Ground-state bootstrap of coupled anharmonic modes

On the whole of ℝ², with ħ = 1, H = ½(p_x² + p_y²) + V and
  V = 0.5x² + 0.5x⁴ + 2y² + 0.25y⁴ − 0.1x²y² + xy.
Bound the ground energy E₀ on both sides.

Bounds, including derived ones, are rounded outwards (lower ones down, upper ones up). Widths and growth factors come from the printed numbers, and keep two significant digits.

The ground state is invariant under (x, y) → (−x, −y). The partial derivatives of V are
  V_x = 2x³ − 0.2xy² + x + y
  V_y = −0.2x²y + y³ + x + 4y
Stationarity, ⟨[H, O]⟩ = 0, gives
  O = xp_x: ⟨p_x²⟩ = 2⟨x⁴⟩ − 0.2⟨x²y²⟩ + ⟨x²⟩ + ⟨xy⟩
  O = yp_y: ⟨p_y²⟩ = −0.2⟨x²y²⟩ + ⟨y⁴⟩ + ⟨xy⟩ + 4⟨y²⟩
  O = xp_y − yp_x: −2.2⟨x³y⟩ + 1.2⟨xy³⟩ + ⟨x²⟩ + 3⟨xy⟩ − ⟨y²⟩ = 0
So E₀ = ⟨ε⟩, with ε = 1.5x⁴ − 0.3x²y² + 0.75y⁴ + x² + 2xy + 4y².

Every state has ⟨O†O⟩ ≥ 0, and the ground state also has ⟨O†[H, O]⟩ ≥ 0, as O cannot lower its energy. For O = ∂_x + W, with a polynomial W, these are ⟨P⟩ ≥ 0 and ⟨N⟩ ≥ 0, where
  P = xV_x + W² − W_x, N = ½V_xx − 2WV_x + 0.5|∇W|², and likewise in the other variables.

From below:
  O = ∂_x + 1.3x + 0.3y: P₁ = 2x⁴ − 0.2x²y² + 2.69x² + 1.78xy + 0.09y² − 1.3
  O = ∂_y + 0.3x + 2y: P₂ = −0.2x²y² + y⁴ + 0.09x² + 2.2xy + 8y² − 2
  ε − 0.5P₁ − 0.5P₂ = 0.5x⁴ − 0.1x²y² + 0.25y⁴ − 0.39x² + 0.01xy − 0.045y² + 1.65
This equals 1.56 + vᵀGv, where the positive pivots of G's Gaussian elimination show that it is a sum of squares:
  v = (y², xy, x², 1), G = [0.25, 0, −0.06, −0.0225; 0, 0.02, 0, 0.005; −0.06, 0, 0.5, −0.195; −0.0225, 0.005, −0.195, 0.09], pivots ≈ 0.25, 0.020, 0.49, 0.0040
Hence E₀ ≥ 1.56.

From above:
  O = ∂_x + 2.1x: N₃ = −8.4x⁴ + 0.84x²y² − 1.2x² − 4.2xy − 0.1y² + 2.705
  O = ∂_y + 2.2y: N₄ = 0.88x²y² − 4.4y⁴ − 0.1x² − 4.4xy − 16.1y² + 4.42
  −ε − 0.24N₃ − 0.24N₄ = 0.516x⁴ − 0.1128x²y² + 0.306y⁴ − 0.688x² + 0.064xy − 0.112y² − 1.71
This equals −2.01 + vᵀGv:
  v = (y², xy, x², 1), G = [0.306, 0, −0.1, −0.056; 0, 0.0872, 0, 0.032; −0.1, 0, 0.516, −0.344; −0.056, 0.032, −0.344, 0.3], pivots ≈ 0.31, 0.087, 0.48, 0.0064
Hence E₀ ≤ 2.01.

Give weight 1 to x and y and weight 2 to each momentum. Both conditions, for all O up to a total weight, and stationarity, for products of two such O, form a semidefinite program in the moments. Its least and greatest ⟨H⟩ bound E₀, and its duals are checked exactly. The width between the bounds is relative to the zero-point energy, E₀ − min V ≈ 1.71.

constraints | free moments | lower | upper | width | seconds
⟨V⟩ with position moments only | 8 | −0.0001 | none | — | 0.01
weight 2, without ⟨O†[H, O]⟩ ≥ 0 | 7 | 1.56 | none | — | 0.02
weight 2 (8 operators) | 7 | 1.56 | 1.95 | 0.23 | 0.03
weight 3 (16 operators) | 15 | 1.71129 | 1.723 | 0.0068 | 0.07
weight 4 (30 operators) | 24 | 1.7120740 | 1.712170 | 5.6×10⁻⁵ | 0.2
weight 5 (50 operators) | 39 | 1.71207684 | 1.71207692 | 4.7×10⁻⁸ | 0.6

Trial states give E₀ ≤ 1.732 (Hartree product) and E₀ ≤ 1.71207686 (44 oscillator states a variable). The bootstrap's upper bound passes the first at weight 3.

With constraints left out at weight 4, each bound's distance from the opposite end of the best interval, [1.71207684, 1.71207686], grows by the factor in brackets:

restriction | lower | upper
momenta appear in no product | 1.7095 (×900) | 1.93 (×2300)
no product of two momenta | 1.712053 (×8.3) | 1.71221 (×1.4)
no O above weight 2 mixes variables | 1.712013 (×22) | 1.71272 (×6.9)
no O of weight 4 acts on x | 1.71131 (×270) | 1.7216 (×100)
no O of weight 4 acts on y | 1.712039 (×13) | 1.7138 (×18)

The same constraints bound other means. The further columns are uncertified.

mean of | certified at weight 4 | a loose optimum at weight 2, without ⟨O†[H, O]⟩ ≥ 0 | Hartree product state
x² | [0.31657, 0.31685] | 0.4020 | 0.31
y² | [0.23921, 0.23924] | 0.26 | 0.23
xy | [−0.04016, −0.04010] | −0.060 | 0 within 10⁻⁴
x⁴ | [0.27766, 0.27785] | 0.1616 | 0.26
p_x² | [0.81625, 0.81643] | 0.64 | 0.82

The loose optimum has ⟨x⁴⟩/⟨x²⟩² = 1.00, as if |x| took a single value, while the true ratio is in [2.765, 2.773]. The covariance of x and y is in [−0.04016, −0.04010], so they are anticorrelated. O = x − 0.4y − 0.06x³ + 0.01x²y has zero mean, ⟨O[H, O]⟩ ≤ 0.5257 and ⟨O²⟩ ≥ 0.352, so E₁ − E₀ ≤ 1.494 (diagonalization gives 1.491).